Sturm sequences for a biaxial spin 8 in a field

A spin 8 has H = D(Sᶻ)² + bSᶻ + g[(S⁺)² + (S⁻)²]/2, in the sector of even Sᶻ. Enclose the two lowest levels E₀ and E₁ for
  (a) D = −2, b = 1, g = 2
  (b) D = 2, b = −6, g = 3
  (c) D = 1, b = −1, g = 2

Bounds are rounded outwards (lower ones down, upper ones up), and square roots are rounded up. Percentages come from the rounded numbers as printed, and are rounded up.

(a) In the states with Sᶻ = 2k − 8, for k = 0 to 8, H is tridiagonal, and the squared element from k to k + 1 is cₖ = g²(k + 1)(2k + 1)(8 − k)(15 − 2k). The diagonal is d = (−136, −78, −36, −10, 0, −6, −28, −66, −120), and c = (480, 2184, 3960, 5040, 5040, 3960, 2184, 480). With √c ≤ (22, 46.8, 63, 71, 71, 63, 46.8, 22), Gershgorin gives E₀ ≥ −158. Gaussian elimination writes H − E as a sum of squares, weighted by the pivots q₀ = d₀ − E and qₖ₊₁ = dₖ₊₁ − E − cₖ/qₖ. By Sylvester's law of inertia, as many are negative as there are levels below E. They are exact fractions, shown rounded:
E | pivots (rounded) | levels below E
−148.7 | 12.70, 32.90, 46.33, 53.22, 54.00, 49.36, 40.48, 28.75, 12.00 | 0
−148.6 | 12.60, 32.50, 45.41, 51.39, 50.53, 42.87, 28.22, 5.21, −63.58 | 1
−137 | 1.00, −421.00, 106.19, 89.71, 80.82, 68.64, 51.31, 28.43, 0.12 | 1
−136.9 | 0.90, −474.43, 105.50, 89.37, 80.50, 68.29, 50.91, 28.00, −0.24 | 2
So −148.7 < E₀ < −148.6 and −137 < E₁ < −136.9. E₁ − E₀ is 11.7 to within 0.9%.

(b) The diagonal is d = (176, 108, 56, 20, 0, −4, 8, 36, 80), and c = (1080, 4914, 8910, 11340, 11340, 8910, 4914, 1080). With √c ≤ (32.9, 70.1, 94.4, 106.5, 106.5, 94.4, 70.1, 32.9), Gershgorin gives E₀ ≥ −213.
E | pivots (rounded) | levels below E
−175 | 351.00, 279.92, 213.45, 153.26, 101.01, 58.73, 31.29, 53.94, 234.98 | 0
−174 | 350.00, 278.91, 212.38, 152.05, 99.42, 55.94, 22.71, −6.37, 423.51 | 1
−93 | 269.00, 196.99, 124.05, 41.18, −182.40, 151.17, 42.06, 12.17, 84.24 | 1
−92 | 268.00, 195.97, 122.92, 39.52, −194.97, 146.16, 39.04, 2.13, −334.60 | 2
So −175 < E₀ < −174 and −93 < E₁ < −92. E₁ − E₀ is 82 to within 1.3%.

(c) The diagonal is d = (72, 42, 20, 6, 0, 2, 12, 30, 56), and c = (480, 2184, 3960, 5040, 5040, 3960, 2184, 480). With √c ≤ (22, 46.8, 63, 71, 71, 63, 46.8, 22), Gershgorin gives E₀ ≥ −142.
E | pivots (rounded) | levels below E
−117 | 189.00, 156.46, 123.04, 90.82, 61.50, 37.05, 22.13, 48.29, 163.06 | 0
−116 | 188.00, 155.45, 121.95, 89.53, 59.70, 33.58, 10.09, −70.49, 178.81 | 1
−65 | 137.00, 103.50, 63.90, 9.03, −493.38, 77.22, 25.71, 10.07, 73.32 | 1
−64 | 136.00, 102.47, 62.69, 6.83, −674.08, 73.48, 22.11, −4.80, 220.02 | 2
So −117 < E₀ < −116 and −65 < E₁ < −64. E₁ − E₀ is 52 to within 2.0%.